Frustrating spins 1 on a 7-site fragment of the face-centred cubic lattice

All 7 sites have spin s = 1. H = Σ J Sᵢ·Sⱼ over 12 bonds:
J = 4 on 2–3, 2–5, 2–6, 3–7, 5–7, 6–7
J = 1 on 1–4, 4–6
J = x on 2–4, 2–7, 3–5, 4–7
As x rises from 0, bound the first point x* at which the ground state's total spin changes.

Bounds are rounded outwards (lower ones down, upper ones up), and the intercepts and slopes of the states' lines are rounded up. Percentages come from the printed bounds.

Write H = A + xB. For x ≤ 0, Lieb–Mattis applies to the sublattices {1,3,5,6} and {2,4,7}, of spins 4×1 = 4 and 3×1 = 3, so S = 1. Let E be the lowest energy with S = 1, and F that of the other 7 sectors. Certified diagonalization (<0.1 s) gives, at x = 0:
S | multiplets | energy ≥ | slope ⟨B⟩ ≤
0 | 36 | −33.780 | 3.109
1 | 91 | −34.602 | 3.371
2 | 105 | −32.976 | 2.462
3 | 84 | −30.419 | 1.411
4 | 49 | −22.391 | 2.233
The 3 sectors left out have energy ≥ −10.286.

Split B into solvable pieces, with S(…) summing spins:
  0.5 S(2,4,7)² ≥ 0
  S₃·S₅ ≥ −1×(1 + 1) = −2
Subtract the squares' s(s+1) terms, 1.5×2 = 3. So B ≥ −2 − 3 = −5. By Weyl, F ≥ −33.78 − 5x while E's state at x = 0 gives E ≤ −34.601 + 3.371x, so x* ≥ 0.821/8.371 ≥ 0.0980.

E and F are concave, so they lie above their chords and below their states' lines ⟨A⟩ + x⟨B⟩. The spin holds while one of E's lines is under F's chords, and has changed once one of F's lines is under E's chords. A coarse scan first finds the spin changed at x = 5, so start there.
x = 5: E ≥ −34.447 with line −20.934 − 2.702x, and F ≥ −35.001 (S = 0) with line −21.666 − 2.666x.
  −34.601 + 3.371x minus F's chord is −0.821 at 0 and 17.255 at 5, so x* ≥ 5×0.821/18.076 ≥ 0.22.
  −21.666 − 2.666x minus E's chord is 12.936 at 0 and −0.549 at 5, so x* ≤ 5×12.936/13.485 ≤ 4.80.
x = 3: E ≥ −31.991 with line −31.277 − 0.237x, and F ≥ −31.18 (S = 2) with line −30.365 − 0.271x.
  −34.601 + 3.371x minus F's chord is −0.821 at 0 and 6.692 at 3, so x* ≥ 3×0.821/7.513 ≥ 0.32.
  −21.666 − 2.666x minus E's chord is 2.327 at 3 and −0.549 at 5, so x* ≤ 3 + 2×2.327/2.876 ≤ 4.62.
x = 2: E ≥ −31.896 with line −32.059 + 0.083x, and F ≥ −31.053 (S = 2) with line −31.157 + 0.053x.
  −34.601 + 3.371x minus F's chord is −0.821 at 0 and 3.194 at 2, so x* ≥ 2×0.821/4.015 ≥ 0.40.
x = 1: E ≥ −32.302 with line −33.226 + 0.925x, and F ≥ −31.411 (S = 2) with line −32.19 + 0.78x.
  [0, 1] is safe: at worst, where two of E's lines meet at 1.375/2.446, −32.706 < −32.449.
  [1, 2] is safe: at worst, where two of E's lines meet at 1.167/0.842, −31.943 < −31.273.
  [2, 3] is safe: at worst, where two of E's lines meet at 0.782/0.32, −31.856 < −31.110.
  −31.277 − 0.237x minus F's chord is −0.808 at 3 and 2.539 at 5, so x* ≥ 3 + 2×0.808/3.347 ≥ 3.48.
x = 4: E ≥ −32.328 with line −30.6375 − 0.4225x, and F ≥ −32.3871 (S = 0) with line −22.1849 − 2.5505x.
  −30.6375 − 0.4225x minus F's chord is −0.725 at 3 and 0.0596 at 4, so x* ≥ 3 + 1×0.725/0.7846 ≥ 3.924.
  −22.1849 − 2.5505x minus E's chord is 2.1546 at 3 and −0.0589 at 4, so x* ≤ 3 + 1×2.1546/2.2135 ≤ 3.974.
x = 3.95: E ≥ −32.307 with line −30.667 − 0.4151x, and F ≥ −32.2597 (S = 0) with line −22.2141 − 2.5431x.
  [3, 3.95] is safe: at worst, at 3.95, −32.306 < −32.260.
  −30.667 − 0.4151x minus F's chord is −0.046945 at 3.95 and 0.0597 at 4, so x* ≥ 3.95 + 0.05×0.046945/0.106645 ≥ 3.9720.
  −22.1849 − 2.5505x minus E's chord is 0.047625 at 3.95 and −0.0589 at 4, so x* ≤ 3.95 + 0.05×0.047625/0.106525 ≤ 3.9724.

So 3.9720 ≤ x* ≤ 3.9724. The width is 0.010% of the lower end, and Weyl's bound reached 2.5% of that end. To first order in x, S = 2 would cross at (−32.976 + 34.602)/(3.371 − 2.462) ≈ 1.79. Classical spins start to cant near 0.444. Further diagonalization finds a ground state with S = 0 at x = 3.99, 5 and 10.